Density-matrix bounds for H₃GeCH₃ as the Ge–C bond stretches, (8e, 8o)

The model geometry is C3v, with these bond lengths in Å: Ge–C 1.96; C–H1, C–H2, C–H3 1.10; Ge–H4, Ge–H5, Ge–H6 1.54. Angles: H1–C–Ge 111°, H4–Ge–C 111°. Dihedrals: H1–C–Ge–H4 180°, H2–C–Ge–H4 −60°. From there Ge–C is set to r = 1.7, 1.96, 2.4, 2.8, 3.3, 3.9 and 4.9 Å, the pieces moving rigidly. At each point H is the Coulomb Hamiltonian of 8 electrons in the 8 natural orbitals of a ¹A′ CASSCF/cc-pVDZ solution, with 18 inner orbitals (13 a′, 5 a″) kept full. This finite model is defined by its integrals in double precision, and its lower bounds say nothing about the continuum.

Orbitals at 1.96 Å (Cs labels; main atomic weights):
1 (a′): σ(Ge–C, C–H); C 2s 49%, H1/H2/H3 1s 43%
2 (a′): σ(C–H3); C 2p 56%, H3 1s 29%
3 (a″): σ(C–H1, C–H2); C 2p 56%, H1/H2 1s 44%
4 (a′): σ(Ge–C); C 2p 55%, Ge 4p 28%
5 (a′): σ*(Ge–C); Ge 4p 32%, C 2p 22%, Ge 4s 17%, non-valence 14%
6 (a′): σ*(C–H3); C 2p 37%, H3 1s 33%, non-valence 12%
7 (a″): σ*(C–H1, C–H2); H1/H2 1s 49%, C 2p 37%, non-valence 12%
8 (a′): σ*(C–H); H1/H2/H3 1s 51%, C 2s 31%

E(r) is H's lowest singlet eigenvalue, in millihartree (mEh) from −2116.687 hartree. The correlation energy will mean its depth below the restricted Hartree–Fock solution of H that is reached from Φ, the closed-shell determinant of these orbitals with most weight in that state. How do the lower bounds hold up along this path, and do MP2 or coupled cluster fall below them?

Energy bounds are rounded outwards (lower ones down, upper ones up), and MP2, CCSD and CCSD(T) energies towards E. The bounds' gaps, and the percentages that follow, come from the printed numbers.

⟨H⟩ is linear in the one- and two-electron density matrices (the moments), so its minimum under conditions that every state obeys is a lower bound, here certified in interval arithmetic. The minimizing moments are called the optimum. With annihilators a, occupations n = a†a and their total N, ⟨B†B⟩ ≥ 0 for any linear combination B of monomials aa (D), a†a† (Q) or a†a (G). For aaa (T1) or a†aa (T2), the three-electron terms cancel in ⟨B†B + BB†⟩ ≥ 0. The moments are spin-invariant, and obey the sum rules ⟨X(N − 8)⟩ = ⟨XS_z⟩ = 0 for X = 1 or a†a.

Full CI gives the trial state Ψ (¹A′), which is numerically exact, so the gaps below are the lower bounds' own slack.
r | natural occupations | weight of Φ | correlation energy | E ≤
1.7 Å | 1.99 1.98 1.98 1.98 0.02 0.02 0.02 0.02 | 0.96 | 81.0 | −47.094
1.96 Å | 1.98 1.98 1.98 1.98 0.02 0.02 0.02 0.02 | 0.96 | 84.7 | −84.561
2.4 Å | 1.98 1.98 1.98 1.95 0.05 0.02 0.02 0.02 | 0.94 | 93.3 | −56.263
2.8 Å | 1.98 1.98 1.98 1.88 0.12 0.02 0.02 0.02 | 0.91 | 105 | −15.566
3.3 Å | 1.98 1.98 1.98 1.70 0.30 0.02 0.02 0.02 | 0.82 | 129 | 20.834
3.9 Å | 1.98 1.98 1.98 1.41 0.59 0.02 0.02 0.02 | 0.68 | 167 | 40.041
4.9 Å | 1.98 1.98 1.98 1.11 0.89 0.02 0.02 0.02 | 0.54 | 220 | 46.439

Lower bounds, with each gap as a share of the correlation energy:
r | DQ | DQG | DQG+T1 | DQG+T1+T2
1.7 Å | −487 (543%) | −56.58 (12%) | −49.42 (2.9%) | −47.311 (0.27%)
1.96 Å | −543 (541%) | −95.15 (13%) | −87.19 (3.1%) | −84.826 (0.31%)
2.4 Å | −529 (507%) | −69.15 (14%) | −59.61 (3.6%) | −56.612 (0.37%)
2.8 Å | −476 (439%) | −29.95 (14%) | −19.53 (3.8%) | −15.938 (0.35%)
3.3 Å | −427 (347%) | 5.38 (12%) | 16.54 (3.3%) | 20.489 (0.27%)
3.9 Å | −411 (270%) | 23.97 (9.6%) | 35.92 (2.5%) | 39.743 (0.18%)
4.9 Å | −411 (208%) | 30.29 (7.3%) | 42.72 (1.7%) | 46.156 (0.13%)
mean seconds | 0.1 | 0.2 | 0.6 | 4.5

Next is the DQG optimum, uncertified. An eigenvalue is the least value of a condition's mean square over B with coefficients of norm 1 (– if above −10⁻⁵).
r | DQG gap | largest difference from Ψ's occupations | T1 eigenvalue | T2 eigenvalue | gap closed by T1
1.7 Å | 9.486 | 0.0051 | −0.0066 | −0.012 | 75%
1.96 Å | 10.589 | 0.0059 | −0.0078 | −0.013 | 75%
2.4 Å | 12.887 | 0.0063 | −0.0090 | −0.014 | 74%
2.8 Å | 14.384 | 0.0068 | −0.0093 | −0.014 | 72%
3.3 Å | 15.454 | 0.0078 | −0.0094 | −0.016 | 72%
3.9 Å | 16.071 | 0.0075 | −0.0098 | −0.017 | 74%
4.9 Å | 16.149 | 0.0076 | −0.010 | −0.017 | 77%

At 1.96 Å, Ψ has the leading weights |22220000⟩ 0.958, |22202000⟩ 0.0062, |11220101⟩ 0.0038 (digits are occupations of that point's natural orbitals, in order). The DQG optimum violates T2, for example on orbitals 1 [σ(Ge–C, C–H)], 4 [σ(Ge–C)], 5 [σ*(Ge–C)] and 8 [σ*(C–H)]. Take B₁ = a†₁↓a₈↑a₅↑, B₂ = a†₈↓a₅↑a₄↑ and B₃ = a†₈↓a₈↑a₁↑ (braces are anticommutators).
rounded mean of | Ψ | DQG
{B₁†, B₁} = (1−n₁↓)n₅↑n₈↑ + n₁↓(1−n₅↑)(1−n₈↑) = n₁↓ − n₁↓n₅↑ − n₁↓n₈↑ + n₅↑n₈↑ | 0.9747 | 0.9796
{B₂†, B₂} = n₄↑n₅↑(1−n₈↓) + (1−n₄↑)(1−n₅↑)n₈↓ | 0.0021 | 0.0017
{B₃†, B₃} = n₁↑n₈↑(1−n₈↓) + (1−n₁↑)(1−n₈↑)n₈↓ | 0.0038 | 0.0005
{B₁†, B₂} = −[n₅↑ + (1−n₅↑)]a†₈↑a†₈↓a₄↑a₁↓ = −a†₈↑a†₈↓a₄↑a₁↓ | 0.0211 | 0.0427
{B₁†, B₃} = −[n₈↑ + (1−n₈↑)]a†₅↑a†₈↓a₁↓a₁↑ = −a†₅↑a†₈↓a₁↓a₁↑ | 0.0030 | −0.0355
{B₂†, B₃} = [(1−n₈↓) + n₈↓]a†₄↑a†₅↑a₈↑a₁↑ = a†₄↑a†₅↑a₈↑a₁↑ | 0.0006 | 0.0005
For B = B₁ − 8B₂ + 9B₃, the last column gives ⟨B†B + BB†⟩ = 0.9796 + 64×0.0017 + 81×0.0005 − 16×0.0427 − 18×0.0355 − 144×0.0005 = −0.2653, against 1.0469 in Ψ. Alone, this 3×3 block gives E ≥ −94.91, closing 2.3% of the gap.

That optimum also violates T1, for example on orbitals 1 [σ(Ge–C, C–H)], 4 [σ(Ge–C)], 5 [σ*(Ge–C)] and 8 [σ*(C–H)]. Take B₁ = a₄↑a₁↓a₁↑ and B₂ = a₈↓a₅↑a₄↑.
rounded mean of | Ψ | DQG
{B₁†, B₁} = n₁↑n₁↓n₄↑ + (1−n₁↑)(1−n₁↓)(1−n₄↑) = 1 − n₁↑ − n₁↓ − n₄↑ + n₁↑n₁↓ + n₁↑n₄↑ + n₁↓n₄↑ | 0.9754 | 0.9820
{B₂†, B₂} = n₄↑n₅↑n₈↓ + (1−n₄↑)(1−n₅↑)(1−n₈↓) | 0.0011 | −0.0003
{B₁†, B₂} = [n₄↑ + (1−n₄↑)]a†₁↑a†₁↓a₈↓a₅↑ = a†₁↑a†₁↓a₈↓a₅↑ | −0.0030 | 0.0355
The last column's −0.0003 for B₂ is already impossible, and the cross term makes it worse. For B = B₁ − 17B₂, ⟨B†B + BB†⟩ = 0.9820 − 289×0.0003 − 34×0.0355 = −0.3117, against 1.3953 in Ψ. Alone, this 2×2 block gives E ≥ −95.07, closing 0.8% of the gap.

At 4.9 Å, where the DQG gap is largest in mEh, Ψ has the leading weights |22220000⟩ 0.538, |22202000⟩ 0.428, |20220200⟩ 0.0025. The DQG optimum violates T1, for example on orbitals 2 [σ(C–H3)], 6 [σ*(C–H3)] and 8 [σ*(C–H)]. Take B₁ = a₈↓a₈↑a₆↑ and B₂ = a₆↑a₂↓a₂↑.
rounded mean of | Ψ | DQG
{B₁†, B₁} = n₆↑n₈↑n₈↓ + (1−n₆↑)(1−n₈↑)(1−n₈↓) = 1 − n₆↑ − n₈↑ − n₈↓ + n₆↑n₈↑ + n₆↑n₈↓ + n₈↑n₈↓ | 0.9757 | 0.9819
{B₂†, B₂} = n₂↑n₂↓n₆↑ + (1−n₂↑)(1−n₂↓)(1−n₆↑) | 0.0024 | −0.0003
{B₁†, B₂} = [n₆↑ + (1−n₆↑)]a†₈↑a†₈↓a₂↓a₂↑ = a†₈↑a†₈↓a₂↓a₂↑ | −0.0304 | −0.0392
The last column's −0.0003 for B₂ is already impossible, and the cross term makes it worse. For B = B₁ + 15B₂, ⟨B†B + BB†⟩ = 0.9819 − 225×0.0003 − 30×0.0392 = −0.2616, against 0.6037 in Ψ. Alone, this 2×2 block gives E ≥ 30.35, closing 0.4% of the gap.

That optimum also violates T2, for example on orbitals 1 [σ(C–H)], 2 [σ(C–H3)] and 3 [σ(C–H1, C–H2)]. For B = a†₁↓a₃↑a₂↑, {B†, B} = (1−n₁↓)n₂↑n₃↑ + n₁↓(1−n₂↑)(1−n₃↑) = n₁↓ − n₁↓n₂↑ − n₁↓n₃↑ + n₂↑n₃↑ has the mean 0.0036 in Ψ, but −0.0015 in that optimum. Alone, this inequality gives E ≥ 30.31, closing 0.1% of the gap.

MP2, CCSD (iterated from the CISD amplitudes) and CCSD(T) are floating-point values for the same H, on the restricted Hartree–Fock solution that Φ relaxes to. A value below a lower bound is marked with the first rung that shows it. Unmarked values lie above E.
r | HOMO–LUMO gap (hartree) | MP2 | CCSD | CCSD(T)
1.7 Å | 1.16 | −34.2 | −46.64 | −46.908
1.96 Å | 1.00 | −70.6 | −84.00 | −84.35
2.4 Å | 0.69 | −38.7 | −55.46 | −55.96
2.8 Å | 0.49 | 8.5 | −14.51 | −15.15
3.3 Å | 0.34 | 57.9 | 22.33 | 21.34
3.9 Å | 0.24 | 93.9 | 41.96 | 40.25
4.9 Å | 0.15 | 99.4 | 48.5 | 45.50 < DQG+T1+T2
CCSD(T) is below this H's exact energy at 4.9 Å, by at least 46.156 − 45.50 = 0.656 mEh (0.30% of the correlation energy).

One point's lower bound and another's upper bound enclose E(4.9 Å) − E(1.96 Å), which the trial energies put at 131.
conditions | at least | at most | width over that
DQG | 30.29 − (−84.561) = 114.851 | 46.439 − (−95.15) = 141.589 | 20%
DQG+T1 | 42.72 − (−84.561) = 127.281 | 46.439 − (−87.19) = 133.629 | 4.8%
DQG+T1+T2 | 46.156 − (−84.561) = 130.717 | 46.439 − (−84.826) = 131.265 | 0.42%
DQG proves that 1.96 Å is the lowest of these points in this orbital space, whereas DQ cannot rule out 1.7 Å, 2.4 Å, 2.8 Å, 3.3 Å, 3.9 Å or 4.9 Å.